Casimir inequalities for a spin-(1, 1, ½) Heisenberg strip with three sites, one triangle and one square per cell

Each cell n ∈ ℤ has spins aₙ, bₙ and cₙ of lengths 1, 1 and ½ (ħ = 1), and

H = Σₙ [aₙ·bₙ + bₙ·aₙ₊₁ + aₙ·cₙ + cₙ·aₙ₊₂ + bₙ·bₙ₊₁ + cₙ·cₙ₊₁].

Bound the ground-state energy per cell, e, in exact rationals by adding angular momenta.

Bounds and percentage ranges are rounded outwards (lower ends down, upper ends up), but a fraction's decimal after ≈ is rounded to the nearest. The gap and percentages come from the printed bounds.

Averaged over n, let x = ⟨aₙ·bₙ + bₙ·aₙ₊₁⟩/2, y = ⟨aₙ·cₙ + cₙ·aₙ₊₂⟩/2, z = ⟨bₙ·bₙ₊₁⟩ and u = ⟨cₙ·cₙ₊₁⟩, so that e = 2x + 2y + z + u. A block here is two groups of spins, with one coupling inside each and one between them. The pairs in a group of total length A add up to [A(A + 1) − Σs(s + 1)]/2, and groups of lengths A ≥ B have a scalar product in [−B(A + 1), AB]. A block's lowest level, averaged over its images under the lattice's symmetries, is a linear inequality on the means, and a linear program combines these.

Single bonds give x ≥ −2, y ≥ −1, z ≥ −2 and u ≥ −3/4, so e ≥ −4 − 2 − 2 − 3/4 = −35/4 = −8.75.

Blocks of three spins:
- (b₁ + a₂ + b₂)² ≥ 0 puts its three pairs' sum at or above (0 − 3×2)/2, so 2x + z ≥ −3 (the last optimum had −6).
- c₁·(a₁ + a₃) ≥ −½×(2 + 1), so y ≥ −3/4 (was −1).
- c₂·(c₁ + a₂) ≥ −½×(3/2 + 1), so y + u ≥ −5/4 (was −7/4).
Then e = (2x + z) + y + (y + u) ≥ −3 − 3/4 − 5/4 = −5. An optimal point is x = −1, y = −3/4, z = −1, u = −1/2.

Blocks of four spins:
- c₁·(a₁ + c₂ + a₃) ≥ −½×(5/2 + 1), so 2y + u ≥ −7/4 (was −2).
Then e = (2x + z) + (2y + u) ≥ −3 − 7/4 = −19/4 = −4.75. An optimal point is x = −1, y = −2/3, z = −1, u = −5/12. Such blocks of five or six gain nothing in x, y, z and u alone.

Bring in the uncoupled p = ⟨bₙ·cₙ + cₙ·bₙ₊₁⟩/2 and q = ⟨bₙ·cₙ₊₁ + cₙ·bₙ₊₂⟩/2, which must cancel in the end:
- (b₁ + a₂ + b₂ + c₂)² ≥ 3/4 (spin ½ or more) puts its six pairs' sum at or above (3/4 − 3×2 − 3/4)/2, so 2x + y + z + p + q ≥ −3.
- With c₁ + c₂ of length 0 or 1, −b₁·(c₁ + c₂) + c₁·c₂ is at least 0 − 3/4 = −3/4 or −1 + 1/4 = −3/4, so u − p − q ≥ −3/4.
Then e = (2x + y + z + p + q) + y + (u − p − q) ≥ −3 − 3/4 − 3/4 = −9/2 = −4.5. An optimal point is x = −7/8, y = −3/4, z = −1, u = −1/4, p = 0, q = 1/2.

Bring in the uncoupled r = ⟨cₙ·cₙ₊₂⟩, which must cancel in the end:
- With c₁ + b₂ + b₃ + c₃ of length 0, 1, 2 or 3, 2 a₃·(c₁ + b₂ + b₃ + c₃) + c₁·b₂ + c₁·b₃ + c₁·c₃ + b₂·b₃ + b₂·c₃ + b₃·c₃ is at least 0 − 11/4 = −11/4, −4 − 7/4 = −23/4, −6 + 1/4 = −23/4 or −8 + 13/4 = −19/4, so 4x + 4y + z + 2p + 2q + r ≥ −23/4.
- c₂·(c₁ + a₂ + c₃ + a₄) ≥ −½×(3 + 1), so y + u ≥ −1.
- With c₁ + c₂ + c₃ and b₂ + b₃ of lengths (½, 0), (½, 1), (½, 2), (3/2, 0), (3/2, 1) or (3/2, 2), −2 (b₂ + b₃)·(c₁ + c₂ + c₃) + 2 (c₁·c₂ + c₁·c₃ + c₂·c₃) + b₂·b₃ is at least −7/2, −7/2, −5/2, −1/2, −5/2 or −7/2, so z + 4u − 8p − 4q + 2r ≥ −7/2.
- With b₁ + b₂ of length 0, 1 or 2, −2 c₂·(b₁ + b₂) + b₁·b₂ is at least 0 − 2 = −2, −1 − 1 = −2 or −2 + 1 = −1, so z − 2p − 2q ≥ −2.
- With c₁ + b₂ of length ½ or 3/2, −3 c₃·(c₁ + b₂) + c₁·b₂ is at least −3/4 − 1 = −7/4 or −9/4 + 1/2 = −7/4, so p − 3q − 3r ≥ −7/4.
- c₁·c₃ ≤ ½×½, so r ≤ 1/4.
Then e = (5/9)(2x + y + z + p + q) + (2/9)(4x + 4y + z + 2p + 2q + r) + (5/9)(y + u) + (1/9)(z + 4u − 8p − 4q + 2r) + (1/9)(z − 2p − 2q) + (1/9)(p − 3q − 3r) − (1/9)r ≥ −5/3 − 23/18 − 5/9 − 7/18 − 2/9 − 7/36 − 1/36 = −13/3 ≈ −4.3333. An optimal point is x = −2/3, y = −2/3, z = −4/3, u = −1/3, p = 0, q = 1/3, r = 1/4.

All two-group blocks of up to six among nine consecutive spins (ordered a₁, b₁, c₁, a₂, …), with 16 unknowns, give e ≥ −3.9734 from 14 inequalities, a separate certificate that is not printed. The uncoupled p, q and r were picked with hindsight, by trying subsets of the means in this program's certificate.

From above, take products of blocks in which two groups at full length are coupled to their least total spin. The projection theorem gives the moments, and a bond between blocks has their product. Periods of 1, 2 and 3 cells were searched.
- Single spins, repeated every two cells: point a₁, b₁, c₂ up and c₁, a₂, b₂ down. Then x = (2×1 − 2×1)/4 = 0, y = −1/2, z = −1 and u = −1/4, so e ≤ −9/4 = −2.25.
- Pairs, repeated every two cells: couple a₁ with b₁ to a singlet, so that ⟨a₁·b₁⟩ = −2; likewise a₂ with b₂; couple c₁ with c₂ to a singlet, so that ⟨c₁·c₂⟩ = −3/4. Then x = (−2×2 + 2×0)/4 = −1, y = 0, z = 0 and u = (−3/4 + 0)/2 = −3/8, so e ≤ −19/8 = −2.375.
- Up to four spins, repeated every two cells: couple b₁ + c₁ (spin 3/2) with a₁ to total spin ½, pointing up, so that ⟨a₁·b₁⟩ = −5/3, ⟨a₁·c₁⟩ = −5/6, ⟨bᶻ₁⟩ = 5/9, ⟨cᶻ₁⟩ = 5/18 and ⟨aᶻ₁⟩ = −1/3; likewise b₂ + c₂ with a₂, pointing down. Then x = (−2×5/3 + 2×5/27)/4 = −20/27, y = (−2×5/6 − 2×5/54)/4 = −25/54, z = −25/81 and u = −25/324, so e ≤ −905/324 ≈ −2.7932.

Numerically, locally translation-invariant density matrices on 8 spins certify e ≥ −3.671 (0.9 s for the best cluster tried), and a matrix-product state of bond dimension 32 certifies e ≤ −3.357 (2 s). The gap between the rational bounds −3.9734 (from all two-group blocks) and −905/324 is 1.18, about 35% of |e| ≈ 3.357. By the numerical bounds, the rational lower bound's own error is 25 to 53% of that gap.

The matrix-product state has x = −0.554, y = −0.622, z = −0.856, u = −0.150, p = 0.064, q = 0.135 and r = 0.169 (uncertified). Its excess over −13/3, which includes its own error, is the sum of each inequality's slack times its multiplier:

inequality | slack | multiplier | product
2x + y + z + p + q ≥ −3 | 0.613 | 5/9 | 0.341
4x + 4y + z + 2p + 2q + r ≥ −23/4 | 0.757 | 2/9 | 0.168
y + u ≥ −1 | 0.228 | 5/9 | 0.127
z + 4u − 8p − 4q + 2r ≥ −7/2 | 1.330 | 1/9 | 0.148
z − 2p − 2q ≥ −2 | 0.746 | 1/9 | 0.083
p − 3q − 3r ≥ −7/4 | 0.902 | 1/9 | 0.100
r ≤ 1/4 | 0.081 | 1/9 | 0.009

These products, from the rounded means, add up to 0.976.

With coupling J on the u bonds, e = 2x + 2y + z + Ju. Keep to coupled pairs. Other blocks then matter too:
- c₂·(c₁ + c₃) ≥ −½×(1 + 1), so u ≥ −1/2.

J | optimal x, y, z, u | e ≥
0 to 2 | −1, −3/4, −1, −1/4 | −9/2 − (1/4)J
2 to 4 | −1, −1/2, −1, −1/2 | −4 − (1/2)J